Young-diagram inequalities for an SU(4) strip with three sites and nine squares per cell

For each n ∈ ℤ, the sites aₙ, bₙ and cₙ have four states (colours), P swaps two sites, and

H = Σₙ [P(aₙ, bₙ) + P(aₙ, cₙ) + P(bₙ, bₙ₊₁) + P(bₙ, cₙ₊₁) + P(cₙ, bₙ₊₁) + P(cₙ, cₙ₊₁)].

Bound the ground-state energy per cell, e, in exact rationals.

Bounds and percentage ranges are rounded outwards (lower ends down, upper ends up), but values after ≈ are rounded to the nearest. The gap and percentages come from the printed bounds.

Averaged over n, let x = ⟨P(aₙ, bₙ) + P(aₙ, cₙ)⟩/2, y = ⟨P(bₙ, bₙ₊₁) + P(cₙ, cₙ₊₁)⟩/2 and z = ⟨P(bₙ, cₙ₊₁) + P(cₙ, bₙ₊₁)⟩/2, so that e = 2x + 2y + 2z. A block here is two groups of sites, with one coupling inside each and one between them. The sum P(A) of all swaps in a group equals Σ(column − row) over the boxes of its Young diagram, which has at most four rows and is written by row lengths. The swaps across are P(A; B) = P(A ∪ B) − P(A) − P(B), and α⊗β → γ gives the diagrams of A, B and A ∪ B. A block's lowest level, averaged over its images under the lattice's symmetries, is a linear inequality on the means, and a linear program combines these.

Single bonds give x ≥ −1, y ≥ −1 and z ≥ −1, so e ≥ −2 − 2 − 2 = −6. Such blocks of three or four gain nothing in x, y and z alone.

Blocks of five sites:
- P(b₁, c₁, a₂; b₂, c₂) is least for [21]⊗[11] → [2111], at −5 − 0 + 1 = −4, so x + y + z ≥ −2 (the last optimum had −3).
Then e = 2(x + y + z) ≥ −4. An optimal point is x = −2/3, y = −1, z = −1/3.

Blocks of six sites:
- P(b₁, c₁, a₂, b₃; b₂, c₂) is least for [211]⊗[2] → [2211], at −5 + 2 − 1 = −4, tied with [22]⊗[11] → [2211], [22]⊗[2] → [222] and [31]⊗[11] → [3111], so 2x + 3y + 3z ≥ −4 (was −16/3).
Then e = (2/3)x + (2/3)(2x + 3y + 3z) ≥ −2/3 − 8/3 = −10/3 ≈ −3.3333. An optimal point is x = −1, y = −1, z = 1/3.

Bring in the uncoupled p = ⟨P(bₙ, cₙ)⟩ and q = ⟨P(aₙ, bₙ₊₁) + P(aₙ, cₙ₊₁) + P(bₙ, aₙ₊₁) + P(cₙ, aₙ₊₁)⟩/4, which must cancel in the end:
- 2P(b₁, c₁, b₂, c₂; a₁, a₂) + 3P(b₁, c₁, b₂, c₂) is least for [1111]⊗[11] → [2211], at 2(−5 + 6 + 1) + 3×(−6) = −14, tied with [1111]⊗[2] → [3111] and [211]⊗[2] → [2211], so 4x + 3y + 3z + 3p + 4q ≥ −7.
- 2P(b₁, a₂; b₂) − P(b₁, a₂) is least for [11]⊗[1] → [111], at 2(−3 + 1) − (−1) = −3, tied with [2]⊗[1] → [21], so 2x + 2y − q ≥ −3.
- 2P(c₁, a₂; b₂) − P(c₁, a₂) is least for [11]⊗[1] → [111], at 2(−3 + 1) − (−1) = −3, tied with [2]⊗[1] → [21], so 2x + 2z − q ≥ −3.
- 2P(b₁, c₁; a₁) − P(b₁, c₁) is least for [11]⊗[1] → [111], at 2(−3 + 1) − (−1) = −3, tied with [2]⊗[1] → [21], so 4x − p ≥ −3.
Then e = (17/29)(2x + 3y + 3z) + (1/29)(4x + 3y + 3z + 3p + 4q) + (2/29)(2x + 2y − q) + (2/29)(2x + 2z − q) + (3/29)(4x − p) ≥ −68/29 − 7/29 − 6/29 − 6/29 − 9/29 = −96/29 ≈ −3.3103. An optimal point is x = −28/29, y = −10/29, z = −10/29, p = −25/29, q = 11/29.

Bring in the uncoupled r = ⟨P(aₙ, aₙ₊₁)⟩, which must cancel in the end:
- P(a₁, b₁, c₁, a₂, b₂, c₂) is least in [2211], at −1 − 2 − 3 + 1 = −5, so 4x + 2y + 2z + 2p + 4q + r ≥ −5.
- −3P(a₁, b₁, c₁; a₂) + P(a₁, b₁, c₁) is least for [111]⊗[1] → [211], at −3(−2 + 3) + (−3) = −6, tied with [21]⊗[1] → [31] and [3]⊗[1] → [4], so 2x + p − 6q − 3r ≥ −6.
Then e = (14/23)(2x + 3y + 3z) + (1/23)(4x + 2y + 2z + 2p + 4q + r) + (1/23)(2x + 2y − q) + (1/23)(2x + 2z − q) + (7/69)(4x − p) + (1/69)(2x + p − 6q − 3r) ≥ −56/23 − 5/23 − 3/23 − 3/23 − 7/23 − 2/23 = −76/23 ≈ −3.3043. An optimal point is x = −22/23, y = −8/23, z = −8/23, p = −19/23, q = 9/23, r = 7/23.

All two-group blocks of up to six among nine consecutive sites (ordered a₁, b₁, c₁, a₂, …), with 12 unknowns, stay at −76/23. The uncoupled p, q and r were picked with hindsight, by trying subsets of the means in this program's certificate.

From above, take products of antisymmetrized blocks. A swap is −1 inside one, and between blocks its mean is the chance of equal colours. Periods of 1, 2, 3 and 4 cells were searched.
- Single sites, repeated every two cells: give colour 1 to a₁, a₂, colour 2 to b₁, c₁ and colour 3 to b₂, c₂. Then x = 0, y = 0 and z = 0, so e ≤ 0.
- Pairs, repeated every two cells: antisymmetrize a₁b₁ in colours {1, 2}, c₁b₂ in colours {3, 4} and a₂c₂ in colours {1, 2}. Then x = (−2×1 + 2×0)/4 = −1/2, y = 0 and z = (−1 + 3×1/2)/4 = 1/8, so e ≤ −3/4 = −0.75.
- Up to four sites, repeated every four cells: antisymmetrize a₁b₁c₁b₂ in a singlet, a₂c₂a₃b₃ in a singlet and c₃a₄b₄c₄ in a singlet. Then x = (−6×1 + 2×1/4)/8 = −11/16, y = (−2×1 + 6×1/4)/8 = −1/16 and z = (−3×1 + 5×1/4)/8 = −7/32, so e ≤ −31/16 = −1.9375.

Numerically, weighted clusters of 8 sites certify e ≥ −3.00001 (0.5 s for the best cluster tried), and a matrix-product state of bond dimension 32 certifies e ≤ −2.528 (29 s). The gap between the rational bounds −76/23 and −31/16 is 1.37, about 34% of the best upper bound's depth below the infinite-temperature energy of 1.5. By the numerical bounds, the rational lower bound's own error is 22 to 57% of that gap.

The matrix-product state has x = −0.728, y = −0.268, z = −0.268, p = −0.0004, q = −0.073 and r = −0.062 (uncertified).

With coupling J on the z bonds, e = 2x + 2y + 2Jz. Leaving out the uncoupled pairs, the inequalities above give:

J | optimal x, y, z | e ≥
0 to 1 | −1, −1, 1/3 | −4 + (2/3)J
1 to 4 | −1, 1/3, −1 | −4/3 − 2J